Matching powers in a factorization for a four-term power-law potential in three dimensions

(a) A particle in three dimensions has H = −∇² + V with V = r⁴/4 + 2r² − 2r − 3/r (ħ²/2m = 1). E₀ is its lowest energy. Choose the factorization so as to cancel as much of V as possible. Does it give E₀ exactly?
(b) As in (a), with V = r⁴ + 4r² − 4r − 3/r.
(c) As in (a), with V = 4r⁴ + 8r² − 8r − 3/r.

Bounds are rounded outwards (lower ones down, upper ones up). Gaps and percentages come from the rounded numbers as printed.

(a) The ground state has no node, so work among radial states. Here ∇²ψ = ψ″ + 2ψ′/r, with weight r².

For real W(r), integrating ‖ψ′ + Wψ‖² by parts gives H = A†A + U, with A = d/dr + W and U = V + div W − W², where div W = W′ + 2W/r (it is enough to treat ψ that vanish near r = 0). As A†A ≥ 0, E₀ ≥ inf U, and a number lies under U if the difference can be written with no negative term. Take W = ar² + br + k, and cancel the coefficients in U of
  r⁴: 1/4 − a² = 0, take a = 1/2
  r³: −2ab = −b = 0, so b = 0
  r²: −2ak − b² + 2 = 2 − k = 0, so k = 2

With W = r²/2 + 2,
  div W = 2r + 4/r and W² = r⁴/4 + 2r² + 4
  U = 1/r − 4
  r(U + 4) = 1 ≥ 0
so E₀ ≥ −4, though not with equality, as U isn't constant.

It pays to cancel less. For W = 3/2,
  div W = 3/r and W² = 9/4
  U = r⁴/4 + 2r² − 2r − 9/4
  U + 11/4 = r⁴/4 + 2r² − 2r + 1/2 = 2(r − 1/2)² + r⁴/4 ≥ 0
so E₀ ≥ −11/4 = −2.75.

Upper bound. The mean energy of any trial state is at least E₀. The state ψ = e^(−a²r²/2) has ⟨rⁿ⁺²⟩/⟨rⁿ⟩ = (n + 3)/(2a²) and ⟨r⟩ = 2/(√π·a), and kinetic energy 3a²/2. So ⟨H⟩ = 3a²/2 + 15/(16a⁴) + 3/a² − 4/(√π·a) − 6a/√π, which has a minimum near a = 1.52, and a = 3/2 gives E₀ ≤ 27/8 + 5/27 + 4/3 − 8/(3√π) − 9/√π < −1.68.

A more flexible state does better. Take ψ = (1 + 3r)φ with φ = e^(−3r), so that ψ′/φ = −9r. Averaging over the normalized φ², ⟨rⁿ⁺¹⟩/⟨rⁿ⟩ = (n + 3)/6, so ⟨1/r⟩ = 3, ⟨r⟩ = 1/2, ⟨r²⟩ = 1/3, ⟨r³⟩ = 5/18, ⟨r⁴⟩ = 5/18, ⟨r⁵⟩ = 35/108 and ⟨r⁶⟩ = 35/81. Then
  norm = ⟨9r² + 6r + 1⟩ = 3 + 3 + 1 = 7
  kinetic = ⟨81r²⟩ = 27
  potential = ⟨9r⁶/4 + 3r⁵/2 + 73r⁴/4 − 6r³ − 10r² − 29r − 18 − 3/r⟩ = 35/36 + 35/72 + 365/72 − 5/3 − 10/3 − 29/2 − 18 − 9 = −1439/36
and E₀ ≤ (27 − 1439/36)/7 = −467/252 < −1.85.

So −2.75 ≤ E₀ ≤ −1.85, a gap of 24% of the kinetic energy (3.82). Numerically (uncertified) E₀ ≈ −1.918. On the same scale the lower bounds −4.00 and −2.75 miss it by 55% and 22%, and the upper bounds −1.68 and −1.85 by 6.2% and 1.8%.

(b) Take W = ar² + br + k, and cancel the coefficients in U of
  r⁴: 1 − a² = 0, take a = 1
  r³: −2ab = −2b = 0, so b = 0
  r²: −2ak − b² + 4 = 4 − 2k = 0, so k = 2

With W = r² + 2,
  div W = 4r + 4/r and W² = r⁴ + 4r² + 4
  U = 1/r − 4
  r(U + 4) = 1 ≥ 0
so E₀ ≥ −4, though not with equality, as U isn't constant.

It pays to cancel less. For W = 9/5,
  div W = 18/(5r) and W² = 81/25
  U = r⁴ + 4r² − 4r − 81/25 + 3/(5r)
  r(U + 384/125) = r⁵ + 4r³ − 4r² − 21r/125 + 3/5 = (r − 3/5)²(r³ + 6r²/5 + 127r/25 + 208/125) + 3/3125 ≥ 0
so E₀ ≥ −384/125 > −3.08.

Upper bound. The state ψ = e^(−a²r²/2) has ⟨rⁿ⁺²⟩/⟨rⁿ⟩ = (n + 3)/(2a²) and ⟨r⟩ = 2/(√π·a), and kinetic energy 3a²/2. So ⟨H⟩ = 3a²/2 + 15/(4a⁴) + 6/a² − 8/(√π·a) − 6a/√π, which has a minimum near a = 1.73, and a = 5/3 gives E₀ ≤ 25/6 + 243/500 + 54/25 − 24/(5√π) − 10/√π < −1.53.

So −3.08 ≤ E₀ ≤ −1.53, a gap of 32% of the kinetic energy (4.78). Numerically (uncertified) E₀ ≈ −1.735. On the same scale the lower bounds −4.00 and −3.08 miss it by 47% and 28%, and the upper by 4.3%.

(c) Take W = ar² + br + k, and cancel the coefficients in U of
  r⁴: 4 − a² = 0, take a = 2
  r³: −2ab = −4b = 0, so b = 0
  r²: −2ak − b² + 8 = 8 − 4k = 0, so k = 2

With W = 2r² + 2,
  div W = 8r + 4/r and W² = 4r⁴ + 8r² + 4
  U = 1/r − 4
  r(U + 4) = 1 ≥ 0
so E₀ ≥ −4, though not with equality, as U isn't constant.

It pays to cancel less. For W = 2r² + 5/3,
  div W = 8r + 10/(3r) and W² = 4r⁴ + 20r²/3 + 25/9
  U = 4r²/3 − 25/9 + 1/(3r)
  r(U + 16/9) = 4r³/3 − r + 1/3 = (r − 1/2)²(4r/3 + 4/3) ≥ 0
so E₀ ≥ −16/9 > −1.78.

Upper bound. The state ψ = e^(−a²r²/2) has ⟨rⁿ⁺²⟩/⟨rⁿ⟩ = (n + 3)/(2a²) and ⟨r⟩ = 2/(√π·a), and kinetic energy 3a²/2. So ⟨H⟩ = 3a²/2 + 15/a⁴ + 12/a² − 16/(√π·a) − 6a/√π, which has a minimum near a = 2.00, and a = 2 gives E₀ ≤ 6 + 15/16 + 3 − 8/√π − 12/√π = 159/16 − 20/√π < −1.34.

So −1.78 ≤ E₀ ≤ −1.34, a gap of 7.1% of the kinetic energy (6.24). Numerically (uncertified) E₀ ≈ −1.481. On the same scale the lower bounds −4.00 and −1.78 miss it by 40% and 4.8%, and the upper by 2.3%.